Three lower bounds compared for a quadratic-plus-quartic potential on the line

(a) A particle on the line has H = −d²/dx² + V with V = x⁴/2 − 2x² (ħ²/2m = 1). E₀ is its lowest energy among odd states. Bound E₀ by a solvable potential, by a factorization and by Temple's inequality.
(b) As in (a), with V = x⁴ − 2x².

Bounds are rounded outwards (lower ones down, upper ones up), and energy variances are rounded up. Gaps, percentages and ratios of misses come from the rounded numbers as printed.

(a) Writing ψ = xf(|x|) makes f a radial function in 3 dimensions, with ∇²f = f″ + 2f′/x and weight x². Below, x stands for |x|.

The harmonic potential V₀ = x²/4 has levels eₙ = (1/2)(4n + 3). Since
  V − V₀ + 81/32 = x⁴/2 − 9x²/4 + 81/32 = (1/2)(x² − 9/4)² ≥ 0
min–max gives E₀ ≥ 3/2 − 81/32 = −33/32.

For real W(x), integrating ‖f′ + Wf‖² by parts gives H = A†A + U, with A = d/dx + W and U = V + div W − W², where div W = W′ + 2W/x (it is enough to treat f that vanish near x = 0). As A†A ≥ 0, E₀ ≥ inf U, and a number lies under U if the difference can be written with no negative term. With W = ax², U = (1/2 − a²)x⁴ − 2x² + 4ax, and inf U is largest near a = 0.479. For W = x²/2,
  div W = 2x and W² = x⁴/4
  U = x⁴/4 − 2x² + 2x
  U + 1/3 = x⁴/4 − 2x² + 2x + 1/3 = x(x − 5/3)²(x/4 + 5/6) + (1/12)(x − 2)² + x/54 ≥ 0
so E₀ ≥ −1/3 > −0.334.

Let E₁ be the next level in this sector. The harmonic potential V₀ = x² has levels eₙ = 4n + 3. Since
  V − V₀ + 9/2 = x⁴/2 − 3x² + 9/2 = (1/2)(x² − 3)² ≥ 0
min–max gives E₁ ≥ 7 − 9/2 = 5/2. If E₁ ≥ ρ, then (H − E₀)(H − ρ) ≥ 0, so a state of mean energy η < ρ and variance σ² gives Temple's bounds η − σ²/(ρ − η) ≤ E₀ ≤ η.

For f = (1 + x²)φ with φ = e^(−3x²/4), Hf = (x⁶/2 − 15x⁴/4 + 25x²/4 − 3/2)φ. Averaging over the normalized φ², ⟨xⁿ⁺²⟩/⟨xⁿ⟩ = (n + 3)/3, so ⟨x²⟩ = 1, ⟨x⁴⟩ = 5/3, ⟨x⁶⟩ = 35/9, ⟨x⁸⟩ = 35/3, ⟨x¹⁰⟩ = 385/9 and ⟨x¹²⟩ = 5005/27. Then
  ‖f‖² = ⟨x⁴ + 2x² + 1⟩ = 5/3 + 2 + 1 = 14/3
  (f, Hf) = ⟨x⁸/2 − 13x⁶/4 + 5x⁴/2 + 19x²/4 − 3/2⟩ = 35/6 − 455/36 + 25/6 + 19/4 − 3/2 = 11/18
  ‖Hf‖² = ⟨x¹²/4 − 15x¹⁰/4 + 325x⁸/16 − 387x⁶/8 + 805x⁴/16 − 75x²/4 + 9/4⟩ = 5005/108 − 1925/12 + 11375/48 − 1505/8 + 4025/48 − 75/4 + 9/4 = 461/216
so η = (11/18)/(14/3) = 11/84 and σ² = (461/216)/(14/3) − (11/84)² = 1553/3528. Thus E₀ ≥ 11/84 − (1553/3528)/(5/2 − 11/84) = −131/2388 > −0.055.

So −0.055 ≤ E₀ ≤ 0.131, a gap of 8.9% of the height above the bottom of the well (2.09). Numerically (uncertified) E₀ ≈ 0.0927. On the same scale the lower bounds −1.032, −0.334 and −0.055 miss it by 54%, 20% and 7.1%, and the upper by 1.8%. Here Temple's inequality comes 0.4267/0.1477 ≈ 2.9 times closer than the factorization.

(b) The harmonic potential V₀ = x² has levels eₙ = 4n + 3. Since
  V − V₀ + 9/4 = x⁴ − 3x² + 9/4 = (x² − 3/2)² ≥ 0
min–max gives E₀ ≥ 3 − 9/4 = 3/4.

With W = bx² + a, U = (1 − b²)x⁴ − (2ab + 2)x² + 4bx − a² + 2a/x, and inf U is largest near a = 0.130 and b = 0.848. For W = 5x²/6 + 2/15,
  div W = 10x/3 + 4/(15x) and W² = 25x⁴/36 + 2x²/9 + 4/225
  U = 11x⁴/36 − 20x²/9 + 10x/3 − 4/225 + 4/(15x)
  x(U − 608/375) = 11x⁵/36 − 20x³/9 + 10x²/3 − 1844x/1125 + 4/15 = (x − 2/5)²[(x − 4/3)²(11x/36 + 151/270) + (1/2)(x − 761/675)² + 3659/911250] + 148/28125 ≥ 0
so E₀ ≥ 608/375 > 1.621.

The harmonic potential V₀ = 9x²/4 has levels eₙ = (3/2)(4n + 3). Since
  V − V₀ + 289/64 = x⁴ − 17x²/4 + 289/64 = (x² − 17/8)² ≥ 0
min–max gives E₁ ≥ 21/2 − 289/64 = 383/64 > 23/4.

For f = (1 + 2x²/3)φ with φ = e^(−x²), (H − 2)f = (2x⁶/3 − 3x⁴ + 2x²)φ. Averaging over the normalized φ², ⟨xⁿ⁺²⟩/⟨xⁿ⟩ = (n + 3)/4, so ⟨x²⟩ = 3/4, ⟨x⁴⟩ = 15/16, ⟨x⁶⟩ = 105/64, ⟨x⁸⟩ = 945/256, ⟨x¹⁰⟩ = 10395/1024 and ⟨x¹²⟩ = 135135/4096. Then
  ‖f‖² = ⟨4x⁴/9 + 4x²/3 + 1⟩ = 5/12 + 1 + 1 = 29/12
  (f, (H − 2)f) = ⟨4x⁸/9 − 4x⁶/3 − 5x⁴/3 + 2x²⟩ = 105/64 − 35/16 − 25/16 + 3/2 = −39/64
  ‖(H − 2)f‖² = ⟨4x¹²/9 − 4x¹⁰ + 35x⁸/3 − 12x⁶ + 4x⁴⟩ = 15015/1024 − 10395/256 + 11025/256 − 315/16 + 15/4 = 1215/1024
so η = 2 + (−39/64)/(29/12) = 811/464 and σ² = (1215/1024)/(29/12) − (117/464)² < 0.428. Thus E₀ ≥ 811/464 − 0.428/(23/4 − 811/464) > 1.640.

So 1.640 ≤ E₀ ≤ 1.748, a gap of 4.0% of the height above the bottom of the well (2.71). Numerically (uncertified) E₀ ≈ 1.7130. On the same scale the lower bounds 0.750, 1.621 and 1.640 miss it by 36%, 3.4% and 2.7%, and the upper by 1.3%. Here Temple's inequality comes 0.092/0.073 ≈ 1.3 times closer than the factorization.